Ground-state phase diagram of the Ising model on the compressed body-centred tetragonal lattice

The infinite compressed body-centred tetragonal lattice consists of the integer points (x, y, z) with all three coordinates even or all odd, with metric R² = 2x² + 2y² + z². Each site has a spin σ = ±1, and H = Σ J σᵢσⱼ + Σ Y σᵢσⱼσₖσₗ, counting each pair once, with couplings labelled by symmetry class. Y acts on every image of the parallelogram (1,1,−1), (0,0,0), (1,1,1), (0,0,2) (4 per site).

class | R² | example | pairs per site
1 | 4 | (0,0,0) to (0,0,2) | 1
2 | 5 | (0,0,0) to (1,1,1) | 4
4 | 12 | (0,0,0) to (2,0,2) | 4

Bound the ground-state energy per site, E₀, for all real J₁, J₂, J₄ and Y.

With spatial averages C = ⟨σᵢσⱼ⟩ and U = ⟨σᵢσⱼσₖσₗ⟩, the energy per site is E = J₁C₁ + 4J₂C₂ + 4J₄C₄ + 4YU. An inequality that holds in every state of a small cluster can be averaged over all the cluster's symmetry images. That makes it a linear constraint on these moments in any configuration, periodic or not. Below, a, b, c, … are the values on a cluster's sites, in order, and brackets give the classes of their pairs.

On the triangle a (0,0,0), b (1,1,1), c (2,0,2) [ab, bc in class 2; ac in 4], ⟨(a−b+c)²⟩ = 3 − 4C₂ + 2C₄ ≥ 1, as the sum is odd, so L₁ = 1 − 2C₂ + C₄ ≥ 0.
On the sites of L₁, (a+b+c)² ≥ 1 gives L₂ = 1 + 2C₂ + C₄ ≥ 0.
On the triangle a (0,0,0), b (1,1,1), c (0,0,2) [ac in 1; ab, bc in 2], (a−b+c)² ≥ 1 gives L₃ = 1 + C₁ − 2C₂ ≥ 0.
On the sites of L₃, (a+b+c)² ≥ 1 gives L₄ = 1 + C₁ + 2C₂ ≥ 0.
On the parallelogram a (1,1,−1), b (0,0,0), c (1,1,1), d (0,0,2), add these lines, whose means follow the arrows:
  −(ac + bd) → −2C₁
  abcd → U
Over 2⁴ states the least sum is −1, so L₅ = 1 − 2C₁ + U ≥ 0.
On the sites of L₅, add:
  −(ab + cd) → −2C₂
  abcd → U
Over 2⁴ states the least sum is −1, so L₆ = 1 − 2C₂ + U ≥ 0.
On the sites of L₅, add:
  ab + cd → 2C₂
  abcd → U
Over 2⁴ states the least sum is −1, so L₇ = 1 + 2C₂ + U ≥ 0.
On the sites of L₅, add:
  ac + bd → 2C₁
  abcd → U
Over 2⁴ states the least sum is −1, so L₈ = 1 + 2C₁ + U ≥ 0.
On a (1,1,−1), b (0,0,0), c (2,0,0), d (1,1,1), e (0,0,2), add:
  ad + be → 2C₁
  −(ab + ac + bd + de) → −4C₂
  −ce → −C₄
  abde → U
Over 2⁵ states the least sum is −2, so L₉ = 2 + 2C₁ − 4C₂ − C₄ + U ≥ 0.
On the sites of L₉, add:
  ad + be → 2C₁
  ab + ac + bd + de → 4C₂
  −ce → −C₄
  abde → U
Over 2⁵ states the least sum is −2, so L₁₀ = 2 + 2C₁ + 4C₂ − C₄ + U ≥ 0.

These, with the obvious 1 − C₄ ≥ 0 and 1 − U ≥ 0, enclose a polytope with 9 vertices. As E is linear, its least value at a vertex bounds E₀ from below.

vertex | k with Lₖ = 0 | C₁ | C₂ | C₄ | U | E
I | 1, 3, 5, 6, 9 | 1 | 1 | 1 | 1 | J₁ + 4J₂ + 4J₄ + 4Y
II | 1, 2, 5 | 1 | 0 | −1 | 1 | J₁ − 4J₄ + 4Y
III | 2, 4, 5, 7, 10 | 1 | −1 | 1 | 1 | J₁ − 4J₂ + 4J₄ + 4Y
IV | 2, 4, 7, 8, 10 | −1/3 | −1/3 | −1/3 | −1/3 | (−J₁ − 4J₂ − 4J₄ − 4Y)/3
V | 5, 6, 7, 8, 9, 10 | 0 | 0 | 1 | −1 | 4J₄ − 4Y
VI | 3, 4, 8, 9, 10 | −1 | 0 | 1 | 1 | 4J₄ + 4Y − J₁
VII | 1, 2, 3, 4, 8 | −1 | 0 | −1 | 1 | 4Y − J₁ − 4J₄
VIII | 1, 3, 6, 8, 9 | −1/3 | 1/3 | −1/3 | −1/3 | (4J₂ − J₁ − 4J₄ − 4Y)/3
IX | 1, 2, 5, 6, 7, 8 | 0 | 0 | −1 | −1 | −4J₄ − 4Y

Periodic structures realize these:
I: σ = +1 everywhere.
II: σ = −1 only where x − y ≡ 0 mod 4 (2-site cell).
III: σ = −1 only where x ≡ 0 mod 2 (2-site cell).
IV: σ = +1 only where z ≡ 0 mod 3 (3-site cell).
V: σ = −1 only where x + y + z ≡ 0 mod 4 (4-site cell).
VI: σ = −1 only where x + y + z ≡ 0, 1 mod 4 (4-site cell).
VII: σ = −1 only where z ≡ 0, 1 mod 4 (4-site cell).
VIII: σ = −1 only where z ≡ 0, 1, 2 mod 6 (6-site cell).
IX: σ = −1 only at (0,0,0), (0,0,2), (1,1,3), (1,3,3), with periods (2,2,0), (2,−2,0), (0,0,4) (8-site cell).

As all 9 are realized, the bound is always exact. A realized vertex is a ground state wherever no adjacent vertex (in brackets) is lower, for example:
VII: J₁ + 2J₂ + 4J₄ ≥ 0 (I), J₁ ≥ 0 (II), J₁ + 4J₄ ≥ 2J₂ (III), J₁ + 4J₄ ≥ 2J₂ + 8Y (IV), J₄ ≥ 0 (VI), J₁ + 2J₂ + 4J₄ ≥ 8Y (VIII), J₁ ≥ 8Y (IX).
VIII: J₁ + 2J₂ + 4J₄ + 4Y ≥ 0 (I), J₁ + 16J₄ ≥ 4J₂ + 8Y (V), 8J₄ + 8Y ≥ J₁ + 2J₂ (VI), 8Y ≥ J₁ + 2J₂ + 4J₄ (VII), J₁ ≥ 4J₂ + 8J₄ + 8Y (IX).
IX: J₁ + 4J₂ + 8J₄ + 8Y ≥ 0 (I), J₁ + 8Y ≥ 0 (II), J₁ + 8J₄ + 8Y ≥ 4J₂ (III), 8J₄ + 8Y ≥ J₁ + 4J₂ (IV), J₄ ≥ 0 (V), 8Y ≥ J₁ (VII), 4J₂ + 8J₄ + 8Y ≥ J₁ (VIII).

The last table starts from the box in which each moment has its own range, and admits the Lₖ by cluster size. It counts the region's vertices and those that a structure realizes. The searches whose results were kept took 0.8 s.

inequalities | vertices | realized | relative volume
none | 16 | 2 | 6.55
up to 3 sites | 10 | 5 | 2.18
up to 4 sites | 11 | 9 | 1.06
up to 5 sites | 9 | 9 | 1.00